Cluster expansion of a lattice gas on the lattice of corner-sharing octahedra: how to share the energy among clusters

The infinite lattice of corner-sharing octahedra consists of the integer points (x, y, z) with exactly one odd coordinate, with metric R² = x² + y² + z². Each site has an occupation n = 0 or 1, and H = Σ V nᵢnⱼ + Σ W nᵢnⱼnₖ − Σ μ nᵢ, counting each pair once, with couplings labelled by symmetry class. W₁ acts on every image of the equilateral triangle (1,0,0), (0,1,0), (0,0,1) (8/3 per site). W₂ acts on every image of the right triangle (−1,0,0), (1,0,0), (0,1,0) (4 per site).

class | R² | example | pairs per site
1 | 2 | (1,0,0) to (0,1,0) | 4
2 | 4 | (0,1,0) to (2,1,0), ends share 2 class-1 neighbours | 2

Bound the ground-state energy per site, E₀, for (V₁, V₂, W₁, W₂, μ) = (5, 1, −2, 2, 36), (8, 2, −1, 1, 39) and (4, 1, 2, −2, 11).

With spatial averages θ = ⟨n⟩, P = ⟨nᵢnⱼ⟩ and T = ⟨nᵢnⱼnₖ⟩, the energy per site is E = 4V₁P₁ + 2V₂P₂ + (8/3)W₁T₁ + 4W₂T₂ − μθ. If a cluster's energy ε averages to E over its symmetry images, then E₀ ≥ min ε. Equal shares divide each coefficient by the number of such terms in the cluster. Optimized shares, from a linear program, move weight between terms that are congruent under the lattice's symmetries. Consistent marginals also allow differences of congruent products that are not in H, which average to zero too. Every bound is checked exactly on all states. The clusters need not be nested, and a site's letter also stands for its value.

sites | cluster | terms in θ, P₁, P₂, T₁, T₂ | states up to symmetry
6 | a (0,0,−1), b (1,0,0), c (0,1,0), d (2,1,0), e (1,2,0), f (0,0,1) | 6, 8, 2, 2, 2 | 30
9 | a (0,0,−1), b (2,0,−1), c (0,−1,0), d (2,−1,0), e (1,0,0), f (0,1,0), g (2,1,0), k (0,0,1), l (2,0,1) | 9, 16, 4, 8, 12 | 68
11 | a (0,0,−1), b (2,0,−1), c (0,−1,0), d (2,−1,0), e (−1,0,0), f (1,0,0), g (3,0,0), k (0,1,0), l (2,1,0), m (0,0,1), o (2,0,1) | 11, 24, 4, 16, 24 | 246
12 | a (0,0,−1), b (2,0,−1), c (0,−1,0), d (2,−1,0), e (−1,0,0), f (1,0,0), g (3,0,0), k (0,1,0), l (2,1,0), m (1,2,0), o (0,0,1), p (2,0,1) | 12, 26, 5, 16, 24 | 1344

The 6-site cluster can be checked by hand. The table below lists its states up to symmetry, with their sums of the terms in θ, P₁, P₂, T₁, T₂, and their energies.
For (5, 1, −2, 2, 36), equal shares for (θ, P₁, P₂, T₁, T₂) are (−6, 5/2, 1, −8/3, 4), which gives ε₁ ≥ −43/2. Adding (1/3)(a + f) + 3(d + e) − (10/3)(b + c) − (1/2)de − (5/6)(ab + ac + bf + cf) − (3/2)(bd + ce) + (41/6)bc, which averages to 0, gives ε₁′ ≥ −46/3.
For (8, 2, −1, 1, 39), equal shares are (−13/2, 4, 2, −4/3, 2), which gives ε₂ ≥ −22. Adding (7/4)(a + f) + (5/2)(d + e) − (17/4)(b + c) − 2(bd + ce) + 4bc, which averages to 0, gives ε₂′ ≥ −27/2.
For (4, 1, 2, −2, 11), equal shares are (−11/6, 2, 1, 8/3, −4), which gives ε₃ ≥ −19/3. Adding (7/6)(a + f) − (1/12)(d + e) − (13/12)(b + c) − (2/3)de + (2/3)(ab + ac + bf + cf) − (bd + ce), which averages to 0, gives ε₃′ ≥ −23/6.

abcdef | sums of its terms | 6ε₁ | 3ε₁′ | 6ε₂ | 12ε₂′ | 6ε₃ | 12ε₃′
000000 | 0, 0, 0, 0, 0 | 0 | 0 | 0 | 0 | 0 | 0
000001 | 1, 0, 0, 0, 0 | −36 | −17 | −39 | −57 | −11 | −8
000010 | 1, 0, 0, 0, 0 | −36 | −9 | −39 | −48 | −11 | −23
000011 | 2, 0, 0, 0, 0 | −72 | −26 | −78 | −105 | −22 | −31
000110 | 2, 1, 0, 0, 0 | −57 | −12 | −54 | −48 | −10 | −30
000111 | 3, 1, 0, 0, 0 | −93 | −29 | −93 | −105 | −21 | −38
001000 | 1, 0, 0, 0, 0 | −36 | −28 | −39 | −129 | −11 | −35
001001 | 2, 1, 0, 0, 0 | −57 | −40 | −54 | −138 | −10 | −11
001010 | 2, 1, 0, 0, 0 | −57 | −34 | −54 | −153 | −10 | −46
001011 | 3, 2, 0, 0, 0 | −78 | −46 | −69 | −162 | −9 | −22
001100 | 2, 0, 1, 0, 0 | −66 | −34 | −66 | −153 | −16 | −46
001101 | 3, 1, 1, 0, 0 | −87 | −46 | −81 | −162 | −15 | −22
001110 | 3, 2, 1, 0, 0 | −72 | −34 | −57 | −129 | −3 | −41
001111 | 4, 3, 1, 0, 0 | −93 | −46 | −72 | −138 | −2 | −17
011000 | 2, 1, 0, 0, 0 | −57 | −28 | −54 | −162 | −10 | −46
011001 | 3, 3, 0, 1, 0 | −79 | −43 | −53 | −139 | 19 | 42
011010 | 3, 2, 1, 0, 0 | −72 | −31 | −57 | −162 | −3 | −45
011011 | 4, 4, 1, 1, 0 | −94 | −46 | −56 | −139 | 26 | 43
011110 | 4, 4, 2, 0, 0 | −72 | −28 | −36 | −114 | 16 | −28
011111 | 5, 6, 2, 1, 0 | −94 | −43 | −35 | −91 | 45 | 60
100001 | 2, 0, 0, 0, 0 | −72 | −34 | −78 | −114 | −22 | −16
100011 | 3, 0, 0, 0, 0 | −108 | −43 | −117 | −162 | −33 | −39
100111 | 4, 1, 0, 0, 0 | −129 | −46 | −132 | −162 | −32 | −46
101001 | 3, 2, 0, 0, 1 | −54 | −40 | −57 | −123 | −33 | −35
101011 | 4, 3, 0, 0, 1 | −75 | −46 | −72 | −147 | −32 | −46
101101 | 4, 2, 1, 0, 1 | −84 | −46 | −84 | −147 | −38 | −46
101111 | 5, 4, 1, 0, 1 | −90 | −46 | −75 | −123 | −25 | −41
111001 | 4, 5, 0, 2, 2 | −53 | −34 | −28 | −68 | 0 | 34
111011 | 5, 6, 1, 2, 2 | −68 | −37 | −31 | −68 | 7 | 35
111111 | 6, 8, 2, 2, 2 | −68 | −34 | −10 | −20 | 26 | 52

For (5, 1, −2, 2, 36), take vacancies only at (0,0,1), (0,1,2), with periods (2,2,0), (2,0,2), (0,2,2) (6-site cell, space group Imma). Its moments (θ, P₁, P₂, T₁, T₂) are (2/3, 5/12, 1/3, 1/4, 1/6), so E₀ ≤ −15. The table gives a lowest state of each cluster under equal shares, and its lower bounds. Gaps, in brackets, are relative to the ordering energy (a uniformly random configuration’s energy minus this one’s), −73/6 + 15 = 17/6. Consistent marginals gain nothing over optimized shares on these clusters.

sites | lowest state | equal | optimized
6 | 100111 | −43/2 (229%) | −46/3 (12%)
9 | 011001111 | −50/3 (59%) | −15
11 | 01101011111 | −556/33 (65%) | −15
12 | 111110100111 | −1177/65 (110%) | −15

So E₀ = −15. On 6 sites equal shares pick 100111, which, averaged over the cluster's symmetries, gives ⟨b⟩ = 0 but ⟨a⟩ = 1, although these are congruent.

For (8, 2, −1, 1, 39), take particles only at (0,1,0), (1,2,0), (0,0,1), (1,2,2), (0,3,2), (0,0,3), with periods (2,0,2), (2,0,−2), (0,4,0) (12-site cell, space group P4₂/nnm). Its moments are (1/2, 1/6, 1/6, 0, 1/12), so E₀ ≤ −79/6. Gaps, in brackets, are relative to the ordering energy, −31/3 + 79/6 = 17/6. Consistent marginals gain nothing over optimized shares on these clusters.

sites | lowest state | equal | optimized
6 | 100111 | −22 (312%) | −27/2 (12%)
9 | 011001001 | −52/3 (147%) | −79/6
11 | 01101011001 | −515/33 (86%) | −79/6
12 | 011010110101 | −2537/156 (109%) | −79/6

So E₀ = −79/6.

For (4, 1, 2, −2, 11), take particles only at (0,1,0), (1,2,0), (0,3,0), (0,0,1), (1,2,2), (0,0,3), with periods (2,0,2), (2,0,−2), (0,4,0) (12-site cell, space group P4₂/mcm). Its moments are (1/2, 1/6, 1/6, 0, 1/6), so E₀ ≤ −23/6. Gaps, in brackets, are relative to the ordering energy, −4/3 + 23/6 = 5/2. Consistent marginals gain nothing over optimized shares on these clusters.

sites | lowest state | equal | optimized
6 | 101101 | −19/3 (100%) | −23/6
9 | 111101111 | −46/9 (51%) | −4 (6.7%)
11 | 01101111001 | −13/3 (20%) | −4 (6.7%)
12 | 011011110001 | −649/156 (13%) | −23/6

So E₀ = −23/6. On 6 sites equal shares pick 101101, which gives ⟨ab⟩ = 1/2 but ⟨de⟩ = 0.

The linear programs for the two largest clusters took 0.1 s on 11 sites and 2 s on 12 sites.